Weighted Anderson clusters for a spin-(1, ½, ½) Heisenberg strip with three sites, one triangle and one square per cell

Each cell n ∈ ℤ has spins aₙ, bₙ and cₙ of lengths 1, ½ and ½ (ħ = 1), and

H = Σₙ [0.25 (aₙ·bₙ + aₙ·cₙ + bₙ·cₙ) − aₙ·aₙ₊₁ − cₙ·aₙ₊₂].

Bound the ground-state energy per cell, e, by sharing each coupling among its copies in a finite cluster, equally and then optimally.

Gaps come from the printed, rounded bounds.

If the translates of K add up to H, then e is at least K's lowest level. All bounds are verified and rounded outwards. On the consecutive sites c₁, a₂, b₂, c₂, a₃ (written c₁…a₃), equal shares give

K = (1/4) (a₂·b₂ + a₂·c₂ + b₂·c₂) − a₂·a₃ − c₁·a₃.

The sectors of K begin at −0.738 for total spin ½ (6 multiplets), −1.808 for 3/2 (7), −1.6875 for 5/2 (4) and −1.1875 for 7/2 (1). So e ≥ −1.808.

On a₁…a₃, equal shares give

K = (1/8) (a₁·b₁ + a₂·b₂ + a₁·c₁ + a₂·c₂ + b₁·c₁ + b₂·c₂) − (1/2) (a₁·a₂ + a₂·a₃) − c₁·a₃.

The lowest sectors of K begin at −1.413 for total spin 1 (30 multiplets), −1.703 for 2 (29), −1.658 for 3 (17) and −1.4375 for 4 (6). So e ≥ −1.703.

The lowest multiplet has ⟨a₁·b₁⟩ = −0.743 and ⟨a₂·b₂⟩ = −0.705; ⟨a₁·c₁⟩ = 0.50 and ⟨a₂·c₂⟩ = −0.71; ⟨a₁·a₂⟩ = 0.985 and ⟨a₂·a₃⟩ = 0.991; ⟨b₁·c₁⟩ = −0.32 and ⟨b₂·c₂⟩ = 0.25. To first order, moving part of a positive coupling to a copy with a higher mean, or of a negative coupling to a copy with a lower mean, raises the level, though the joint optimum need not follow this for every copy. Optimizing and rounding gives

K = 0.1 a₁·b₁ + 0.15 a₂·b₂ + 0.4 a₁·c₁ − 0.15 a₂·c₂ − 0.5 a₁·a₂ − 0.5 a₂·a₃ + 0.2 b₁·c₁ + 0.05 b₂·c₂ − c₁·a₃.

The lowest sectors of K begin at −1.449 for total spin 1, −1.6323 for 2, −1.6315 for 3 and −1.433 for 4. So e ≥ −1.633. This cluster's −1.627 in the table below uses the shares before rounding.

Matrix-product states of bond dimension χ give e ≤ −1.588 (χ = 2), −1.600 (χ = 4) and −1.604 (χ = 8 to 48). For 9 of the 17 clusters tried, picked by their results, the table has the lower bound with equal shares, that level's total spin, and the bound with optimized shares. A gap is the distance to −1.604 as a fraction of |e| ≈ 1.604.

cluster | spins | states | equal shares | total spin | gap | optimized | gap | time
c₁…a₃ | 5 | 72 | −1.808 | 3/2 | 13% | −1.808 | 13% | 0.02 s
c₁…b₃ | 6 | 144 | −1.812 | 2 | 13% | −1.806 | 13% | 0.03 s
a₁…a₃ | 7 | 432 | −1.703 | 2 | 6.2% | −1.627 | 1.4% | 0.07 s
b₁…c₃ | 8 | 576 | −1.853 | 0 | 16% | −1.791 | 12% | 0.09 s
a₁…b₃ | 8 | 864 | −1.703 | 3/2 | 6.2% | −1.627 | 1.4% | 0.1 s
c₁…a₄ | 8 | 864 | −1.698 | 5/2 | 5.9% | −1.625 | 1.3% | 0.1 s
b₁…a₄ | 9 | 1728 | −1.724 | 2 | 7.5% | −1.624 | 1.2% | 0.3 s
a₁…a₄ | 10 | 5184 | −1.666 | 3 | 3.9% | −1.617 | 0.81% | 0.9 s
c₁…a₅ | 11 | 10368 | −1.664 | 7/2 | 3.7% | −1.616 | 0.75% | 4 s

So −1.616 ≤ e ≤ −1.604. The lower bound comes from the row c₁…a₅, by a separate certificate that is not printed. Optimized, a₁…a₃ already beats the −1.664 of eleven spins with equal shares. On b₁…a₄ optimizing gains 0.100. With the rest kept equal, reweighting aₙ·bₙ, aₙ·cₙ and bₙ·cₙ alone recovers 99.8% of the unrounded gain; aₙ·aₙ₊₁ and cₙ·aₙ₊₂ alone, 1% (separate gains need not add up).

On c₁…a₅, the rounded shares below, listed from left to right, prove e ≥ −1.617. This cluster's −1.616 in the table above uses the shares before rounding. At the optimum, some state of the lowest level gives all copies of a term one mean. The means are uncertified.

term | copies' means at equal shares | new shares | common mean at the optimum | trial state
aₙ·bₙ | −0.73, −0.62, −0.67 | 0.04, 0.13, 0.08 | −0.637 | −0.616
aₙ·cₙ | 0.49, 0.49, −0.67 | 0.15, 0.17, −0.07 | 0.492 | 0.487
aₙ·aₙ₊₁ | 0.99, 0.99, 0.99 | −0.3, −0.44, −0.26 | 0.993 | 0.990
bₙ·cₙ | −0.34, −0.38, 0.25 | 0.09, 0.12, 0.04 | −0.386 | −0.371
cₙ·aₙ₊₂ | 0.50, 0.49, 0.49 | −0.11, −0.44, −0.45 | 0.491 | 0.490

Periodic rings have the uncertified energies per cell −1.6200 for 3 cells (below [−1.616, −1.604]) and −1.6114 for 4 (inside).

With coupling J on aₙ·aₙ₊₁ and cₙ·aₙ₊₂, the cluster a₁…a₃ has these rounded best shares. The upper bounds use χ ≤ 16.

J | equal-share bound | shares of aₙ·bₙ | aₙ·cₙ | aₙ·aₙ₊₁ | bₙ·cₙ | e ≥ | e ≤
−0.25 | −0.611 | 0.04, 0.21 | 0.095, 0.155 | −0.13, −0.12 | −0.04, 0.29 | −0.597 | −0.551
−0.5 | −0.965 | 0.12, 0.13 | 0.22, 0.03 | −0.26, −0.24 | 0.18, 0.07 | −0.887 | −0.870
−1.5 | −2.449 | 0.1, 0.15 | 0.5, −0.25 | −0.6, −0.9 | 0.2, 0.05 | −2.374 | −2.347
−2 | −3.196 | 0.1, 0.15 | 0.7, −0.45 | −0.8, −1.2 | 0.2, 0.05 | −3.122 | −3.092